Gap between bands −2 and −1 in the continuum model of graphene twisted by 1.5°, with a sublattice mass

Write wave vectors in the basis of two unit moiré reciprocal vectors, the second 60° anticlockwise of the first, so that G has integer entries and K = (1/3, 1/3). In one valley and in meV, layer 1 has 450 σ·p + 15 σz with p = k + G + K, and layer 2 has 450 σ·p + 15 σz with p = k + G − K. Tunnelling from 2 to 1 is T = Σ (40 + 100 σ·n) exp(iq·r), over q = (−1/3, −1/3), (2/3, −1/3), (−1/3, 2/3), where n is q's direction turned anticlockwise by 90°. Number the bands in order as …, −1, 1, …, continuing from the bare cones. Bound Δ = min E₋₁(k) − max E₋₂(k).

Bounds, including those on ‖W‖ and |k| below, are rounded outwards (lower ones down, upper ones up). Percentages and bounds on Δ come from the printed numbers.

T is 40 times one sum of three phases on its diagonal, and 100 times two others off it, and the three sums' squared sizes add up to 9. So W, which is all of H but the kinetic term, has ‖W‖ ≤ 3√(40² + 100²) + 15 ≤ 339.

H has no lowest level, so a truncated matrix A gives no bound by itself. In the window |E| < 260, and for |k| ≤ 0.578, an omitted wave keeps a margin d = 450(|G ± K| − 0.578) − 339 − 260. If every d is positive, the omitted block of H − E has an inverse between ±1/d, even while W is being switched on. So by the Schur complement, with N states kept, bands −2 and −1 lie between levels N/2 − 1 and N/2 of A − R and the same levels of A + R, where R = Σ W|p⟩⟨p|W/d over the omitted states. A bound counts only if it falls inside the window. Where a coarse search puts the edges:

states | least d | E₋₂ at (1/6, 0), in A | certified | E₋₁ at Γ, in A | certified
24 | 450(√(7/3) − 0.578) − 599 ≈ −172 | −146.47 | no bound | −76.96 | no bound
48 | 450(√(13/3) − 0.578) − 599 ≈ 78 | −146.10 | [−146.7, −145.2] | −76.76 | [−77.4, −76.0]
108 | 450(√(25/3) − 0.578) − 599 ≈ 440 | −146.090 | [−146.091, −146.090] | −76.767 | [−76.767, −76.766]

In A, E₋₂ is too low with 24 or 48 states, and E₋₁ is too low with 24 states and too high with 48 states. Threefold rotations leave 1/3 of the zone, a polygon with corners Γ = (0, 0), M′ = (1/2, −1/2), M = (0, 1/2), K′ = (2/3, −1/3) and K = (1/3, 1/3).

k | bare cones | E₋₂ | E₋₁
Γ | −260, −260 | [−153.8, −153.7] | [−76.8, −76.7]
M′ | −130, −130 | [−186.4, −186.3] | [−34.8, −34.7]
K | −260, 0 | [−218.2, −218.1] | [−13.2, −13.1]
K′ | −260, 0 | [−218.2, −218.1] | [−13.2, −13.1]

A is affine in k. On a triangle, the top Ritz value of A + R in the centre's states up to band −2 is convex, and so greatest at a corner. Six triangles give E₋₂ ≤ −113.4:

corners | top Ritz value there
Γ, M, (1/6, 1/6) | −113.4, −170.8, −164.9
Γ, (1/3, −1/6), K | −118.4, −128.7, −177.5
Γ, M′, (1/3, −1/6) | −113.4, −170.8, −164.9
(1/6, 1/6), M, K | −162.9, −174.0, −209.6
(1/3, −1/6), M′, K′ | −162.9, −174.0, −209.6
(1/3, −1/6), K′, K | −145.8, −197.8, −153.1

For E₋₁, add to A − R a large multiple of the projector on the centre's states up to band −2. By its rank, the least eigenvalue is still at most the level that bounds E₋₁. That is concave, and so least at a corner. Six triangles give E₋₁ ≥ −108.6:

corners | least eigenvalue there
Γ, M, (1/6, 1/6) | −108.6, −51.3, −49.1
Γ, (1/3, −1/6), K | −104.3, −79.4, −60.7
Γ, M′, (1/3, −1/6) | −108.6, −51.3, −49.1
(1/6, 1/6), M, K | −51.2, −46.9, −23.0
(1/3, −1/6), M′, K′ | −51.2, −46.9, −23.0
(1/3, −1/6), K′, K | −58.8, −38.7, −77.7

Conversely, E₋₂ ≥ −146.030 at (5/32, 0), found by the bisection below, and E₋₁ ≤ −76.766 at Γ, so Δ ≤ 69.264. The slack is the distance to that, as a share of its size. Now bisect the worst cell repeatedly, each half keeping its parent's bound if that is better.

triangles | max E₋₂ ≤ | min E₋₁ ≥ | Δ ≥ | slack | time
6 + 6 | −113.4 | −108.6 | 4.8 | 93% | 0.2 s
24 + 24 | −143.5 | −78.9 | 64.6 | 6.7% | 1.0 s
100 + 100 | −146.008 | −76.767 | 69.241 | 0.033% | 4.2 s

So 69.241 ≤ Δ ≤ 69.264 meV. Discarding the cells whose bounds rule them out puts the maximum within 0.048 of (5/32, 0) and the minimum within 0.0012 of Γ, up to symmetry, so the gap is indirect.